Certifying the spin gap of a seven-site cluster with 12 bonds in the extended Hubbard model

The seven sites have one orbital each, and the 12 bonds are 1–2–3–4–5, 6–7, 1–3, 1–4, 2–4, 2–5, 2–6, 3–5 and 3–6. The Hamiltonian is H = −t Σ hᵢⱼ + U Σ nᵢ↑nᵢ↓ + V Σ (nᵢ − 1)(nⱼ − 1), where hᵢⱼ = Σσ (c†ᵢσ cⱼσ + h.c.) hops along a bond. Here t = 1, U = 1 and V = 0.5 on the bonds, so energies are in units of t.

For five electrons in this finite lattice model, E(S) is the lowest energy with total spin S. Which spin lies lowest, and by how much?

Bounds are rounded outwards (lower ones down, upper ones up). Gaps and percentages come from the rounded numbers.

The one-electron levels are −3.912, −1.062, 0, 0.503, 1, 1.357 and 2.115, so five free electrons leave an open shell, with one in the orbital at 0. That level is spanned by |1⟩ − |5⟩.

S | multiplets | free electrons | E(S) ≤ (numerical eigenvector)
1/2 | 490 | −9.95 | −9.195
3/2 | 224 | −8.38 | −7.757
5/2 | 21 | −3.47 | −3.233

The trial states suggest Δ = E(3/2) − E(1/2) ≈ 1.438, but a positive lower bound on Δ needs a lower bound on E(3/2) above −9.195. We minimize ⟨H⟩ over moments for which ⟨A†B⟩ is a positive semidefinite matrix, and verify the dual solution in interval arithmetic. The sector enters as ⟨A†Z⟩ = 0 for Z = Σnᵢ − 5 and the total Sᶻ − S and S⁺, which annihilate a multiplet's top state. Operators that lead to an impossible sector are set to annihilate the state. Moments are averaged over the four permutations of the sites that preserve H. Rung 0 draws A and B from 1, cᵢσ, nᵢ, nᵢ↑nᵢ↓, cᵢ↑cᵢ↓ and the spins Sᵢ, and each later rung adds a family, all together with adjoints, spin-rotated images and i ↔ j.

rung | added | moments | seconds | E(1/2) ≥ | E(3/2) ≥ | Δ ≥ | Δ ≤
0 | – | 165 and 165 | 0.09 | −10.014 | −8.453 | 0.742 | 2.257
1 | nᵢ↓cᵢ↑ on the 7 sites | 233 and 233 | 0.1 | −9.912 | −8.393 | 0.802 | 2.155
2 | c†c and cc on all 21 pairs (the D, Q and G conditions) | 869 and 869 | 2.6 | −9.198 | −7.758 | 1.437 | 1.441

Rung 0 is the first to prove Δ > 0, and the last bracket is 0.28% as wide as the expected gap. For the other spins, a certified diagonalization gives E(5/2) ≥ −3.234. So the ground state is a doublet, and these bounds put every other spin at least 1.437 higher. Here the sectors are small enough for verified Cholesky factorizations of H − E. With the numerical eigenvectors they give −9.1952 ≤ E(1/2) ≤ −9.1951 and −7.7578 ≤ E(3/2) ≤ −7.7577, so 1.4373 ≤ Δ ≤ 1.4375. The differences of each rung's two lower bounds, 1.519 and 1.440 from rung 1 on, are only estimates. At rung 2, a rotation-invariant mixture with only ⟨S²⟩ ≥ 15/4 has 379 moments and gives E(3/2) ≥ −7.771, a loss of 0.013. Keeping Sᶻ = 3/2 but dropping the condition on S⁺ gives −7.758, with no loss at these digits.

Some uncertified moments at rung 2, beside the symmetry-averaged trial states', are:

moment | S = 1/2, optimum | S = 1/2, trial | S = 3/2, optimum | S = 3/2, trial
⟨Sᶻ₁⟩ | 0.261 | 0.261 | 0.288 | 0.288
⟨Sᶻ₂⟩ | −0.004 | −0.003 | 0.038 | 0.038
⟨Sᶻ₄⟩ | −0.011 | −0.011 | 0.165 | 0.165
⟨Sᶻ₆⟩ | 0.002 | 0.001 | 0.271 | 0.271
⟨Sᶻ₇⟩ | −0.006 | −0.006 | 0.414 | 0.414
⟨h₁₂⟩ | 0.636 | 0.636 | 0.591 | 0.591
⟨h₁₄⟩ | 0.900 | 0.900 | 0.868 | 0.868
⟨h₂₃⟩ | 0.972 | 0.973 | 1.178 | 1.178
⟨h₂₄⟩ | 0.761 | 0.762 | 0.528 | 0.528
⟨h₂₆⟩ | 0.719 | 0.719 | 0.739 | 0.739
⟨h₆₇⟩ | 1.582 | 1.583 | 0.530 | 0.530
electrons per orbital at −1.062 | 1.958 | 1.959 | 1.000 | 1.000
electrons per orbital at 0.000 | 1.000 | 1.000 | 1.000 | 1.000
electrons per orbital at 0.503 | 0.038 | 0.038 | 0.986 | 0.987
electrons per orbital at 1.000 | 0.001 | 0.0003 | 0.001 | 0.001
electrons per orbital at 1.357 | 0.004 | 0.004 | 0.007 | 0.007

For other values of V the first rungs give these lower bounds on Δ.

V | E(1/2) ≤ | E(3/2) ≤ | difference | rung 1 | rung 2
0 | −9.195 | −7.956 | 1.239 | 1.222 | 1.238
0.125 | −9.175 | −7.898 | 1.277 | 1.120 | 1.276
0.25 | −9.168 | −7.845 | 1.323 | 1.015 | 1.322
1 | −9.421 | −7.751 | 1.670 | 0.320 | 1.668